Two-sided bounds on the π ionization energies of isocyanuric acid

Isocyanuric acid, C₃H₃N₃O₃, is the planar ring NH–C(O)–NH–C(O)–NH–C(O), numbered 1 to 6 in that order, with O7 on C2, O8 on C4 and O9 on C6. The ring atoms lie on a circle in the yz plane, with z pointing from its centre to N1 and numbers increasing from +z towards +y, and outside bonds are radial. Its bonds, and their symmetric copies, are N1–C2 = 1.39, C2–O7 = 1.21 and N–H = 1.01 Å. Ĥ is the Coulomb Hamiltonian of 12 π electrons (54 more are frozen) in 9 orbitals: π₁² π₂² π₃² π₄² π₅² π₆² of Hartree–Fock (RHF) in cc-pVDZ, and the 3 virtual π combinations closest to the STO-3G space. Its rounded integrals define a finite-basis problem, not the continuum one. Energies are in eV, with totals counted from E(RHF) = −503.417 Eh. The Fock levels are π₁ −19.31, π₂ −16.65, π₃ −16.65, π₄ −12.61, π₅ −12.61, π₆ −12.11, π₇ 5.86, π₈ 5.86 and π₉ 9.32. Percentages are uncertified weights of vectors in excitations i → a of the RHF determinant (only the largest are listed).

ψ is the lowest of 1292 ¹A₁ states (in C₂v). Bound the vertical ionization energies I₁ ≤ I₂ ≤ …, counted within each symmetry, to ²B₁ and ²A₂ states of C₃H₃N₃O₃⁺ in the same orbitals, with trial spaces of up to n + 1 holes and n particles (1h, 2h1p, …) and sharp floors under higher levels. Bounds are rounded outwards. Widths are taken from the printed bounds; other table entries, intermediate steps and diagnostics use unrounded values.

As exceptions, the intervals for I + ε and comparisons between bounds come from the printed numbers. In the tables, the Ritz value θ₁ is an upper bound, and so is rounded up.

A converged Temple bound fixes ψ's energy at −1.6831. Counted from there, Ritz values θ_j are upper bounds on I_j. Let W be the Gram matrix of their residuals, with W₁₁ = σ₁². Let β_m be level m + 1, rounded down after an untimed diagonalization and proved by a Cholesky factorization, so that I_(m+1) ≥ β_m. If θ_m < β_m, the eigenvalues of the m×m matrix θ_j δ_jk − W_jk/√((β_m − θ_j)(β_m − θ_k)) are lower bounds on I₁ to I_m (Lehmann; Temple for m = 1).

²B₁ has 3048 states, beginning with 83% π₆ hole, 84% π₅ hole, 73% π₃ hole and 67% π₁ hole, and β₁ = 11.23, β₂ = 14.91 and β₃ = 17.22. The bare π₆ hole has θ = 12.112 + 1.683, and 36% of its variance is from 2h1p terms; its largest part is 4.4% π₁ π₂ π₆ → π₇ π₉. At 4h3p, θ₁ = 10.768, θ₂ = 11.301, W₁₁ = 3.193, W₂₂ = 3.754 and |W₁₂| = 0. Temple gives I₁ ≥ 10.768 − 3.193/(11.23 − 10.768) ≈ 3.85. For m = 2 the diagonal is 10.768 − 3.193/4.142 = 10.00 and 11.301 − 3.754/3.609 = 10.26, so I₁ ≥ 9.99 and I₂ ≥ 10.26.
space | size | ms | θ₁ | σ₁ | I₁ ≥ (m = 1) | I₁ ≥ (m = 2) | I₁ ≥ (m = 3) | I₂ without β₁ | I₃ without β₂
1h | 4 | 23 | 13.80 | 7.82 | – | −86.59 | – | [−41.12, 14.30] | ≤ 18.34
2h1p | 60 | 23 | 12.43 | 6.85 | – | −13.41 | −85.43 | [1.43, 13.06] | [2.63, 16.76]
3h2p | 408 | 33 | 10.95 | 3.06 | −21.79 | 8.58 | 9.45 | [9.56, 11.46] | [10.02, 15.24]
4h3p | 1312 | 280 | 10.77 | 1.79 | 3.85 | 9.99 | 10.27 | [10.64, 11.31] | [13.39, 14.99]
5h4p | 2388 | 2500 | 10.714 | 0.528 | 10.173 | 10.647 | 10.671 | [11.191, 11.235] | [14.76, 14.92]
6h5p | 2940 | 4300 | 10.7104 | 0.193 | 10.6386 | 10.7014 | 10.7046 | [11.2228, 11.2319] | [14.889, 14.912]
At 3h2p, m = 3 is 22 times as tight as Temple.

²A₂ has 3000 states, beginning with 84% π₄ hole, 73% π₂ hole, 28% π₆² → π₇ and 20% π₅ π₆ → π₇, and β₁ = 14.91, β₂ = 17.89 and β₃ = 18.30. The bare π₄ hole has θ = 12.612 + 1.683, and 33% of its variance is from 2h1p terms; its largest part is 5.9% π₂ π₄ → π₇. At 3h2p, Temple gives I₁ ≥ 11.456 − 3.007²/(14.91 − 11.456) ≈ 8.83.
space | size | ms | θ₁ | σ₁ | I₁ ≥ (m = 1) | I₁ ≥ (m = 2) | I₁ ≥ (m = 3) | I₂ without β₁
1h | 2 | 16 | 14.30 | 7.87 | −86.59 | – | – | ≤ 18.34
2h1p | 54 | 25 | 13.06 | 7.00 | −13.41 | −25.21 | – | [3.08, 16.76]
3h2p | 396 | 36 | 11.46 | 3.01 | 8.83 | 10.02 | – | [11.12, 15.24]
4h3p | 1292 | 290 | 11.31 | 1.94 | 10.26 | 10.71 | 3.08 | [13.75, 14.99]
5h4p | 2358 | 2300 | 11.235 | 0.508 | 11.164 | 11.196 | 11.198 | [14.81, 14.92]
6h5p | 2898 | 4300 | 11.2319 | 0.232 | 11.2171 | 11.2237 | 11.2241 | [14.896, 14.912]
At 5h4p, m = 3 is 1.9 times as tight as Temple. At 4h3p, m = 3 is 7.8 times looser than Temple.

The best bounds, including those from β, compare with Koopmans' theorem (ε is the Fock level, as rounded) as follows, for the tabulated levels enclosed to within 2 eV:
state | largest part | I | width/I | Koopmans' −ε | I + ε
1 ²B₁ | 83% π₆ hole | [10.7046, 10.7104] | 0.054% | 12.11 | [−1.4054, −1.3996]
2 ²B₁ | 84% π₅ hole | [11.23, 11.2319] | 0.017% | 12.61 | [−1.3800, −1.3781]
1 ²A₂ | 84% π₄ hole | [11.2241, 11.2319] | 0.069% | 12.61 | [−1.3859, −1.3781]
3 ²B₁ | 73% π₃ hole | [14.91, 14.912] | 0.013% | 16.65 | [−1.740, −1.738]
2 ²A₂ | 73% π₂ hole | [14.91, 14.912] | 0.013% | 16.65 | [−1.740, −1.738]